Stark shift of dichloroacetyl chloride at 50 kV/cm

Treat dichloroacetyl chloride (SMILES O=C(Cl)C(Cl)Cl), with the dihedral H–C–C–O near 140°, as a rigid rotor with principal axes a, b and c, ignoring nuclear spin and any torsion or inversion (whose tunnelling can average away a component of a real dipole). Its calculated dipole (B3LYP/def2-SVPD) is 0.12 D along the a axis, 0.82 D along the b axis and 1.68 D along the c axis. With no angular momentum about the field, a state is a function of the field's direction n = (x, y, z) in the frame (a, b, c). In GHz, with its rounded rotational constants, a coupling of 0.5034 per D·kV/cm and L = −i n×∇ on the unit sphere,

H = 2.49 L_x² + 1.34 L_y² + 0.986 L_z² − 3x − 20.6y − 42.3z.

Bound its lowest eigenvalue E, and how well 50 kV/cm orients the dipole. All claims are about this model, not about experiment.

Bounds, including derived ones and any figure marked "at least", are rounded outwards (lower ones down, upper ones up), and the field term's minimum is rounded down. Gaps and percentages come from the printed bounds.

The field term alone gives E ≥ −47.1450. To use the kinetic energy, take Barta's bound E ≥ min Hψ/ψ with ψ = exp(k·n). The linear part of this local energy is (2.326k_x − 3)x + (3.476k_y − 20.6)y + (3.83k_z − 42.3)z, and the rest is −2.49(n×k)_x² − 1.34(n×k)_y² − 0.986(n×k)_z². Cancelling the linear part, with k ≈ (1.29, 5.93, 11), proves E ≥ −393, worse than before. The better choice k = (0.2, 1.283, 2.58) has

Hψ/ψ ≈ −2.535x − 16.14y − 32.419z − 10.543x² + 0.506xy + 1.383xz − 16.614y² + 16.484yz − 4.152z².

Add 20.74(x² + y² + z² − 1), which is zero, and complete the squares:

10.2(x + 0.02481y + 0.06781z − 0.1243)² + 4.12(y + 1.996z − 1.951)² + 0.1197(z − 0.6219)² − 36.629.

Done in exact fractions, this gives E ≥ −36.63.

From above, k = (0.25, 1.6, 3.2) has |⟨n⟩| = coth 2|k| − 1/(2|k|) = 0.860587, with |k| = 3.58643, and energy (0.860587/3.58643)(1.163·0.25² + 1.738·1.6² + 1.915·3.2² − 3·0.25 − 20.6·1.6 − 42.3·3.2). Hence E ≤ −34.77.

For a convergent ladder, keep the spherical harmonics up to J, and within the rest replace the field term by its minimum, about −47.1450. That lowers H and leaves only shell J + 1 coupled; higher shells lie above 0.986(J + 2)(J + 3) − 47.1450. At J = 0 the coupled levels solve E = −3²/[3(−44.82 − E)] − 20.6²/[3(−43.67 − E)] − 42.3²/[3(−43.31 − E)], and the bound is the least of all these.

J | lower | Ritz (upper) | gap/|E| | time
0 | −57 | 0 | 163% | 5 ms
1 | −52 | −25 | 77% | 5 ms
2 | −44 | −32 | 34% | 5 ms
3 | −36.9 | −34.4 | 7.2% | 6 ms
4 | −35.02 | −34.85 | 0.49% | 7 ms
5 | −34.9169 | −34.9075 | 0.027% | 8 ms
6 | −34.91229 | −34.91185 | 0.0013% | 10 ms
7 | −34.912112 | −34.912096 | 4.6×10⁻⁵% | 10 ms
8 | −34.912107 | −34.912105 | 5.7×10⁻⁶% | 20 ms

So the exponentials miss E by 4.9% from below and 0.41% from above, and the ladder passes them at J = 4 and J = 4. Second-order perturbation theory, −(3²/2.326 + 20.6²/3.476 + 42.3²/3.83)/3 = −198, is too low by at least 160. Harmonic libration about the field, with quanta 10.95 and 15.30, gives half their sum less 47.1450, or −34.02, too high by at least 0.89. Taken alone, the dipole along a gives [−0.99557, −0.99556], the dipole along b gives [−13.125, −13.124] and the dipole along c gives [−30.641, −30.640]; their sum is too low by at least 9.8.

E is concave in the field, and its slope against the relative field is −√(3² + 20.6² + 42.3²)⟨cos⟩, for the angle between dipole and field. At 49.5 and 50.5 kV/cm it is at least −34.50658 and −35.31797, against at most −34.9121 midway. So (−34.50658 + 34.9121)/0.01 ≤ √(3² + 20.6² + 42.3²)⟨cos⟩ ≤ (−34.9121 + 35.31797)/0.01, and for dichloroacetyl chloride ⟨cos⟩ lies in [0.86015, 0.86090]. The last Ritz state has ⟨n⟩ = (0.061, 0.385, 0.767), uncertified, for a dipole along (0.064, 0.437, 0.897). The next eigenvalue of this H, 2.326 above E without a field, lies in [−24.50101, −24.50099] by the last row's matrices, which is 10.4110 to 10.4112 above it.

Gaps and ratios use the printed bounds unless stated. Intermediate decimals and uncertified values are each rounded from full precision. The comparisons with E use the table's best bounds, which are tighter than the worked exponentials'.